Barta's rule for hard-core bosons on a square pyramid

The bonds ⟨ij⟩ are 1–2, 1–4, 1–5, 2–3, 2–5, 3–4, 3–5, 4–5. N bosons, at most one to a site, have H = Σ [V nᵢnⱼ + t(bᵢ†bⱼ + bⱼ†bᵢ)]. Does Barta's rule, that E₀ ≥ min Hψ/ψ for positive ψ, apply to the lowest level E₀ of the sector named? Enclose that level.
  (a) N = 3; t = 3; V = 8 on 1–2, 1–4, 2–3, 3–4 and 1 elsewhere; even under the site swap (1 2)(3 4) and even under the site swap (1 3)(2 4)
  (b) N = 3; t = 3; V = −4; even under the site swap (1 2)(3 4) and even under the site swap (1 3)(2 4)
  (c) N = 3; t = 3; V = −2; even under the site swap (1 2)(3 4) and even under the site swap (1 3)(2 4)

Bounds are rounded outwards (lower ones down, upper ones up). Percentages come from the rounded numbers as printed.

(a) The amplitudes (with their weights) are ψ₁ on 11100 (4), ψ₂ on 11001 (2), ψ₃ on 10101 (2), ψ₄ on 10011 (2). The weight w counts the configurations that share an amplitude, up to a sign. H is symmetric for the squared norm Σ wψ², and ⟨H⟩ = Σ wψ(Hψ)/Σ wψ². Now
  (Hψ)₁ = 22ψ₁ + 3ψ₂ + 3ψ₃ + 3ψ₄
  (Hψ)₂ = 6ψ₁ + 10ψ₂ + 6ψ₃
  (Hψ)₃ = 6ψ₁ + 6ψ₂ + 2ψ₃ + 6ψ₄
  (Hψ)₄ = 6ψ₁ + 6ψ₃ + 10ψ₄
The rule needs every off-diagonal element of H to be negative or zero. Around ψ₂ → ψ₁ → ψ₃ → ψ₂ the elements are 6, 3, 6. An odd number are positive, and changing the signs of amplitudes keeps the elements' product. So they cannot all be made negative, and the rule does not apply.

For an upper bound, ψ = (0, −4, 9, −4) has Hψ = (3, 14, −30, 14) and ⟨H⟩ = (−112 − 540 − 112)/(32 + 162 + 32) = −382/113 ≤ −3.3805. Yet (2, 1, 1, 1) goes to (53, 28, 26, 28), from which the rule would give the false E₀ ≥ 26.

Making every off-diagonal element negative can only lower E₀, as replacing ψ by |ψ| shows, and then the rule holds. That matrix maps (1, 2, 4, 2) to (−2, −10, −22, −10), so E₀ ≥ −11/2 = −5.5. Completing squares keeps the signs:
  ⟨ψ|H + 17/5|ψ⟩ = (2/335)(30ψ₁ + 67ψ₂ + 30ψ₃)² + (2/335)(30ψ₁ + 30ψ₃ + 67ψ₄)² + (2/335)(70ψ₁ + 3ψ₃)² + (308/5)ψ₁² ≥ 0,
so E₀ ≥ −17/5.

Hence −3.4 ≤ E₀ ≤ −3.3805, a gap of 0.36% of the trial energy's depth below the best unsymmetrized configuration (at 2). Numerically (uncertified) E₀ ≈ −3.3869, so the lower bound has 67% of the slack.

(b) Now
  (Hψ)₁ = −2ψ₁ + 3ψ₂ + 3ψ₃ + 3ψ₄
  (Hψ)₂ = 6ψ₁ − 12ψ₂ + 6ψ₃
  (Hψ)₃ = 6ψ₁ + 6ψ₂ − 8ψ₃ + 6ψ₄
  (Hψ)₄ = 6ψ₁ + 6ψ₃ − 12ψ₄
Around ψ₂ → ψ₁ → ψ₃ → ψ₂ the elements are 6, 3, 6, so again the rule does not apply.

For an upper bound, ψ = (−1, 5, −5, 5) has Hψ = (17, −96, 94, −96) and ⟨H⟩ = (−68 − 960 − 940 − 960)/(4 + 50 + 50 + 50) = −1464/77 ≤ −19.0129. Yet (3, 2, 3, 2) goes to (15, 12, 18, 12), from which the rule would give the false E₀ ≥ 5.

With its off-diagonal elements made negative, H maps (5, 10, 11, 10) to (−103, −216, −238, −216), so E₀ ≥ −238/11 ≥ −21.6364. Better,
  ⟨ψ|H + 96/5|ψ⟩ = (2/5)(5ψ₁ + 6ψ₂ + 5ψ₃)² + (2/5)(5ψ₁ + 5ψ₃ + 6ψ₄)² + (4/15)(−10ψ₁ + 3ψ₃)² + (332/15)ψ₁² ≥ 0,
so E₀ ≥ −96/5.

Hence −19.2 ≤ E₀ ≤ −19.0129, a gap of 2.7% of the trial energy's depth below the best unsymmetrized configuration (at −12). Numerically E₀ ≈ −19.0194, so the lower bound has 97% of the slack.

(c) Now
  (Hψ)₁ = 2ψ₁ + 3ψ₂ + 3ψ₃ + 3ψ₄
  (Hψ)₂ = 6ψ₁ − 6ψ₂ + 6ψ₃
  (Hψ)₃ = 6ψ₁ + 6ψ₂ − 4ψ₃ + 6ψ₄
  (Hψ)₄ = 6ψ₁ + 6ψ₃ − 6ψ₄
Around ψ₂ → ψ₁ → ψ₃ → ψ₂ the elements are 6, 3, 6, so again the rule does not apply.

For an upper bound, ψ = (1, −6, 7, −6) has Hψ = (−13, 84, −94, 84) and ⟨H⟩ = (−52 − 1008 − 1316 − 1008)/(4 + 72 + 98 + 72) = −564/41 ≤ −13.7560. Yet (3, 2, 3, 2) goes to (27, 24, 30, 24), from which the rule would give the false E₀ ≥ 9.

With its off-diagonal elements made negative, H maps (5, 9, 11, 9) to (−77, −150, −182, −150), so E₀ ≥ −50/3 ≥ −16.6667. Better,
  ⟨ψ|H + 69/5|ψ⟩ = (6/65)(10ψ₁ + 13ψ₂ + 10ψ₃)² + (6/65)(10ψ₁ + 10ψ₃ + 13ψ₄)² + (2/2405)(−210ψ₁ + 37ψ₃)² + (1492/185)ψ₁² ≥ 0,
so E₀ ≥ −69/5.

Hence −13.8 ≤ E₀ ≤ −13.7560, a gap of 0.57% of the trial energy's depth below the best unsymmetrized configuration (at −6). Numerically E₀ ≈ −13.7606, so the lower bound has 90% of the slack.